Sum-rule bounds on the polarizability of HNGe

HNGe is linear, in the order H–N–Ge along z. It has N–H = 1.01 Å and N–Ge = 1.65 Å. Ĥ is the Coulomb Hamiltonian of 8 electrons (32 more are frozen) in 8 orbitals: 9σ² 10σ² 4π⁴ of Hartree–Fock (RHF) in aug-cc-pVDZ, and the 4 virtual combinations spanning their coupled response to an electric field along x. Its rounded integrals define a finite-basis problem, not the continuum one. Energies are in Eh, with totals counted from E(RHF) = −2130.343 Eh. The Fock levels are 9σ −0.695 (50% on N), 10σ −0.429 (84% on Ge), 4π −0.383 (76% on N), v₁ 0.059, v₂ 0.176, v₃ 0.282 and v₄ 0.399. Percentages are uncertified weights of orbitals on atoms and, below, of vectors in excitations i → a of the RHF determinant (only the largest are listed).

ψ is the lowest of 480 ¹A₁ states (in C₂v). An excited state n, at ω above it, has strength s = |⟨n|X|ψ⟩|², where X sums the electrons' coordinates. Bound α_xx = 2Σs/ω in atomic units, from the sums m_k = Σsωᵏ, which are expectation values in ψ, and a sharp floor under ω. Bounds are rounded outwards. Widths are taken from the printed bounds; other table entries, intermediate steps and diagnostics use unrounded values.

X takes ψ into 444 excited ¹B₁ states, as 35% 4π → v₂, 30% 10σ → v₁ and 16% 4π → v₃. The lowest (90% 10σ → v₁) has ω ≥ Δ = 0.274. Both ψ and Δ come from an untimed diagonalization, and are then verified. The sums are m₀ = 6.61395, m₁ = 2.93290, m₂ = 1.47273 and m₃ = 0.850212. Putting every ω at Δ gives Unsöld's α_xx ≤ 2m₀/Δ = 13.228/0.274 ≈ 48.3. The mean is a₁ = m₁/m₀ = 0.44344, so by convexity α_xx ≥ 13.228/0.44344 ≈ 29.8. With the variance b₁² = m₂/m₀ − a₁² ≈ 0.02603, the worst case is a 2×2 matrix with elements a₁, b₁ and a* that has one level at Δ. That needs a* = 0.274 + 0.02603/(0.44344 − 0.274) ≈ 0.4276, so α_xx ≤ 13.228/(0.44344 − 0.02603/0.4276) ≈ 34.6. From m₃ the true element is a₂ ≈ 0.7017, and 13.228/(0.44344 − 0.02603/0.7017) ≈ 32.55 is a lower bound again. In general the sums through m_2k fix k Lanczos steps, and α_xx = 2m₀/(a₁ − b₁²/(a₂ − b₂²/…)). As the derivatives of 1/ω alternate in sign, this is too low when cut off after a_k (Gauss), and too high when closed by the a* that puts a pole at Δ (Radau):
k | a_k | b_k | a* | α_xx ≥ | ≤ | width/middle
1 | 0.4434 | 0.1613 | 0.4276 | 29.8 | 34.6 | 15%
2 | 0.7017 | 0.2597 | 0.5201 | 32.55 | 33.25 | 2.1%
3 | 1.068 | 0.6679 | 1.088 | 32.84 | 33.07 | 0.70%
4 | 1.757 | 0.7107 | 1.029 | 32.955 | 33.021 | 0.20%
5 | 2.002 | 0.9658 | 1.232 | 32.981 | 33.005 | 0.073%
6 | 2.443 | 1.225 | 1.513 | 32.9892 | 32.9984 | 0.028%

The 6 steps take 2 ms. At k = 2, Gauss puts the rounded strengths 5.373 at 0.366 and 1.240 at 0.779, and Radau 1.985 at 0.274, 4.139 at 0.468 and 0.489 at 0.923. The uncertified spectrum's main lines are 0.782 at 0.275 (90% 10σ → v₁), 2.27 at 0.335 (85% 4π → v₂) and 1.17 at 0.436 (86% 4π → v₃). Radau's pole at Δ gives 44% of its bound, and the real level 17% of α_xx. The upper side has 36% of the unrounded slack. The oscillator strengths sum to 2m₁ = 5.87, against 8 active electrons.

For comparison, coupled Hartree–Fock with all electrons and all of aug-cc-pVDZ gives α_xx = 32.9 (uncertified). At a frequency ν < 0.274, 2/ω becomes 1/(ω − ν) + 1/(ω + ν). At k = 6, the ν² coefficient of α_xx lies in [252.9, 254.7], and α_xx(ν) in:
ν | k = 1 | k = 2 | k = 6
0.082 | [30.8, 37.1] | [34.1, 35.3] | [34.800, 34.827]
0.16 | [34.2, 47.4] | [39.6, 43.2] | [41.47, 41.69]
0.25 | [43.7, 151.2] | [58.6, 112.5] | [73.3, 87.6]

Changing N–Ge from 1.65 Å, with new orbitals:
N–Ge | Δ | m₀ | a₁ | b₁ | α_xx at k = 1 | at k = 6
1.40 Å | 0.272 | 6.311 | 0.4636 | 0.172 | [27.2, 32.1] | [30.7229, 30.7322]
1.90 Å | 0.261 | 6.957 | 0.4194 | 0.158 | [33.1, 38.7] | [36.908, 36.919]

So α_xx rises at each step from 1.40 Å to 1.90 Å.